One biased qubit and two modes with transverse coupling

With Pauli matrices X, Y, Z and untruncated oscillators a and b, in units of a's quantum,
H = 0.25X + 1.5Z + a†a + 0.5b†b + 0.5X(a + a†) + 0.4X(b + b†).
Bound the ground energy E from below, by sums of squares and by constraints on the ground state's moments.

Bounds are rounded outwards (lower ones down, upper ones up). Gaps and percentages come from the printed numbers, unless stated otherwise.

H is real. A Ritz state with up to 8 quanta gives E ≤ −1.66497223, which is S ≈ 0.144 below the uncoupled level at −1.521. Dropping the squares A†A with A = 0.5X + a and 0.5A†A with A = 0.8X + b leaves −0.57 + 0.25X + 1.5Z, so E ≥ −2.0907, a gap of 3.0 S.

Any other squares A†A may be dropped too, if what remains acts on the qubit alone. Letting A combine a, a†, b, b† and qubit operators of the same symmetry gives −1.6764, closing 97% of that gap. Further terms in A, the best pair first, with the runners-up in brackets:
Zb and Zb†: −1.6710, 99% closed (in their place, the pair with Za would reach about −1.6711 and that with Xb −1.6748).
Za and Za†: −1.6680, 99% closed (in their place, the pair with Xa would reach about −1.6690 and that with iYb −1.6691).

Pruned and rounded, such a certificate is H = R + Σ Qᵢⱼvᵢ†vⱼ, with Q positive semidefinite and given by its lower triangle:
v = (X, iY, Z, a, a†, b, b†),
Q = [0.861; −0.75, 0.692; −0.108, 0.125, 0.042; 0.333, −0.165, 0.038, 0.956; 0.167, −0.165, −0.038, 0, 0.044; 0.247, −0.157, 0.039, −0.042, 0.014, 0.457; 0.153, −0.157, −0.039, −0.014, 0.042, 0, 0.043].
Expanding reproduces H's terms with oscillators, here up to adjoints:
Xa: 0.333 + 0.167 = 0.5
Xb: 0.247 + 0.153 = 0.4
a†a: 0.956 + 0.044 = 1
b†b: 0.457 + 0.043 = 0.5
iYa: 0.165 − 0.165 = 0
Za: 0.038 − 0.038 = 0
iYb: 0.157 − 0.157 = 0
Zb: 0.039 − 0.039 = 0
ab: −0.014 + 0.014 = 0
b†a: −0.042 + 0.042 = 0
What remains is R = −1.682, so E ≥ −1.682. This short version closes 96% of the first gap.

Allowing every A that is linear in the oscillators is the same as minimizing ⟨H⟩ over moments of degree 2 with all ⟨A†A⟩ ≥ 0, and gives −1.66572. An eigenstate also has ⟨[H, O]⟩ = 0, which that optimum violates. Of the most violated cases, these four gain most, with shares from unrounded bounds:
[H, Zb] = −0.4iY − 0.5iYb − 0.5Zb − i(Yab + Ya†b) − 0.8i(Yb² + Yb†b) has the mean 0.0036. Imposed alone, it closes 1.2% of what is left.
[H, Xb] = −0.4 − 0.5Xb + 3iYb has the mean 0.0039. Imposed alone, it closes under 1% of what is left.
[H, Xb²] = −0.8b − Xb² + 3iYb² has the mean −0.0081. Imposed alone, it closes under 1% of what is left.
[H, Za] = −0.5iY − 0.5iYa − Za − i(Ya² + Ya†a) − 0.8i(Yab + Yb†a) has the mean 0.0031. Imposed alone, it closes under 1% of what is left.
A ground state has ⟨O†[H, O]⟩ ≥ 0 as well, since O cannot lower its energy. The cases that limit the fourth moments are
O = a²: ⟨Xa†²a + 2a†²a²⟩ ≤ 0.
O = ab: ⟨0.4Xa†b†a + 0.5Xa†b†b + 1.5a†b†ab⟩ ≤ 0.
O = b²: ⟨0.8Xb†²b + b†²b²⟩ ≤ 0.

In the table O runs over the products whose commutator fits the degree, and ⟨Oᵢ†[H, Oⱼ]⟩ is a positive matrix.
constraints | moments | lower bound | gap/S | time
degree 2: squares | 32 | −1.66572 | 0.0052 | 10 ms
and [H, O] | 32 | −1.66524 | 0.0019 | 20 ms
and O†[H, O] | 32 | −1.66524 | 0.0019 | 30 ms
degree 4: squares alone | 145 | −1.66572 | 0.0052 | 60 ms
and O†[H, O] for O = a², ab, b² | 145 | −1.664999 | 1.9e-4 | 60 ms
and [H, O] | 145 | −1.6649792 | 4.8e-5 | 70 ms
and O†[H, O] | 145 | −1.66497226 | 2.1e-7 | 0.1 s
Squares of degree 4 alone gain nothing, as their quartic terms cannot cancel. The solver's residuals are bounded with the ground state's ‖aᵏψ‖ ≤ 0.5ᵏ and ‖bᵏψ‖ ≤ 0.8ᵏ, which follow from taking those powers for O. Maximizing ⟨H⟩ under the last row's constraints gives E ≤ −1.6649722 with no trial state.

With ⟨H⟩ held below the Ritz bound, the sixth row encloses these moments of the equal mixture of ground states:
moment | first row's optimum (uncertified) | proved
⟨X⟩ | −0.312 | [−0.3141, −0.3139]
⟨Z⟩ | −0.885 | [−0.8859, −0.8858]
⟨Xa⟩ | −0.186 | [−0.1841, −0.1840]
⟨Xb⟩ | −0.219 | [−0.2157, −0.2155]
⟨a²⟩ | 0.093 | [0.0920, 0.0921]
⟨a†a⟩ | 0.052 | [0.0509, 0.0510]
⟨b†b⟩ | 0.097 | [0.0956, 0.0957]